Certifying the spin gap of a ring of 8 sites in the Hubbard model

The eight sites have one orbital each, and the eight bonds are 1–2–…–8 and 1–8. The Hamiltonian is H = −t Σ hᵢⱼ + U Σ nᵢ↑nᵢ↓, where hᵢⱼ = Σσ (c†ᵢσ cⱼσ + h.c.) hops along a bond. Here t = 1 and U = 4, so energies are in units of t.

For six electrons in this finite lattice model, E(S) is the lowest energy with total spin S. Which spin lies lowest, and by how much?

Bounds are rounded outwards (lower ones down, upper ones up). Gaps and percentages come from the rounded numbers.

The one-electron levels are ±2, ±1.414 (twice) and 0 (twice), so six free electrons close a shell below a gap of 1.414.

S | multiplets | free electrons | E(S) ≤ (numerical eigenvector)
0 | 1,176 | −9.66 | −6.672
1 | 1,512 | −8.24 | −5.722
2 | 420 | −6.83 | −5.161
3 | 28 | −3.41 | −3.414

The trial states suggest Δ = E(1) − E(0) ≈ 0.950, but a positive lower bound on Δ needs a lower bound on E(1) above −6.672. We minimize ⟨H⟩ over moments for which ⟨A†B⟩ is a positive semidefinite matrix, and verify the dual solution in interval arithmetic. The sector enters as ⟨A†Z⟩ = 0 for Z = Σnᵢ − 6 and the total Sᶻ − S and S⁺, which annihilate a multiplet's top state. Moments are averaged over the 16 permutations of the sites that preserve H. Rung 0 draws A and B from 1, cᵢσ, nᵢ, nᵢ↑nᵢ↓, cᵢ↑cᵢ↓ and the spins Sᵢ, and each later rung adds a family, all together with adjoints, spin-rotated images and i ↔ j.

rung | added | moments | seconds | E(0) ≥ | E(1) ≥ | Δ ≥ | Δ ≤
0 | – | 26 and 43 | 0.06 | −9.657 | −8.243 | −1.571 | 3.935
1 | nᵢ↓cᵢ↑ on the 8 sites | 34 and 59 | 0.07 | −7.444 | −6.967 | −0.295 | 1.722
2 | Sᶻᵢcⱼ↑ + S⁻ᵢcⱼ↓ on the 8 bonds | 57 and 106 | 0.1 | −6.933 | −6.356 | 0.316 | 1.211
3 | Sᶻᵢcₖ↑ + S⁻ᵢcₖ↓ on the 8 pairs i, k two bonds apart | 91 and 181 | 0.2 | −6.864 | −6.304 | 0.368 | 1.142
4 | nᵢcⱼ↑ on the 8 bonds | 133 and 267 | 0.4 | −6.831 | −6.240 | 0.432 | 1.109
5 | c†ⱼ↓cᵢ↑cᵢ↓ on the 8 bonds | 185 and 371 | 0.7 | −6.786 | −6.186 | 0.486 | 1.064
6 | c†ᵢσ cⱼσ′ and cᵢσ cⱼσ′ on the 8 bonds | 210 and 430 | 1.0 | −6.784 | −6.176 | 0.496 | 1.062
7 | the spin-½ parts of c†cc, one factor per site, on the 8 connected triples | 399 and 830 | 5.6 | −6.728 | −6.068 | 0.604 | 1.006

Rung 2 is the first to prove Δ > 0, and the last bracket is 42% as wide as the expected gap. For the other spins, rung 1 without the condition on S⁺ gives E(S) ≥ −5.770 for all S ≥ 2. So the ground state is a singlet, and these bounds put every other spin at least 0.604 higher. Here the sectors are small enough for verified Cholesky factorizations of H − E. With the numerical eigenvectors they give −6.6722 ≤ E(0) ≤ −6.6721 and −5.7224 ≤ E(1) ≤ −5.7223, so 0.9497 ≤ Δ ≤ 0.9499. The differences of each rung's two lower bounds, 0.477, 0.577, 0.560, 0.591, 0.600, 0.608 and 0.660 from rung 1 on, are only estimates. At rung 7, a rotation-invariant mixture with only ⟨S²⟩ ≥ 2 has 399 moments and gives E(1) ≥ −6.638, a loss of 0.570. Keeping Sᶻ = 1 but dropping the condition on S⁺ gives −6.071, a loss of 0.003.

Some uncertified moments at rung 7, beside the symmetry-averaged trial states', are:

moment | S = 0, optimum | S = 0, trial | S = 1, optimum | S = 1, trial
⟨Sᶻ₁⟩ | 0.000 | 0.000 | 0.125 | 0.125
⟨h₁₂⟩ | 1.054 | 1.059 | 0.913 | 0.888
electrons per orbital at −2.000 | 1.865 | 1.861 | 1.830 | 1.800
electrons per orbital at −1.414 | 1.806 | 1.826 | 1.427 | 1.392
electrons per orbital at 0.000 | 0.139 | 0.115 | 0.536 | 0.572
electrons per orbital at 1.414 | 0.069 | 0.081 | 0.080 | 0.096

For other values of U the first rungs give these lower bounds on Δ.

U | E(0) ≤ | E(1) ≤ | difference | rung 1 | rung 2 | rung 3 | rung 4 | rung 5 | rung 6 | rung 7
−8 | −26.426 | −20.856 | 5.570 | 3.924 | 4.265 | 4.494 | 4.826 | 4.997 | 4.998 | 5.112
−2 | −12.409 | −10.651 | 1.758 | 0.981 | 1.079 | 1.146 | 1.298 | 1.413 | 1.416 | 1.498
1 | −8.641 | −7.347 | 1.294 | 0.866 | 1.053 | 1.077 | 1.093 | 1.114 | 1.117 | 1.167
2 | −7.826 | −6.651 | 1.175 | 0.398 | 0.755 | 0.793 | 0.823 | 0.862 | 0.868 | 0.948
8 | −5.492 | −4.856 | 0.636 | −1.010 | −0.145 | −0.074 | 0.062 | 0.120 | 0.139 | 0.238
16 | −4.658 | −4.289 | 0.369 | −1.496 | −0.484 | −0.369 | −0.172 | −0.096 | −0.081 | −0.005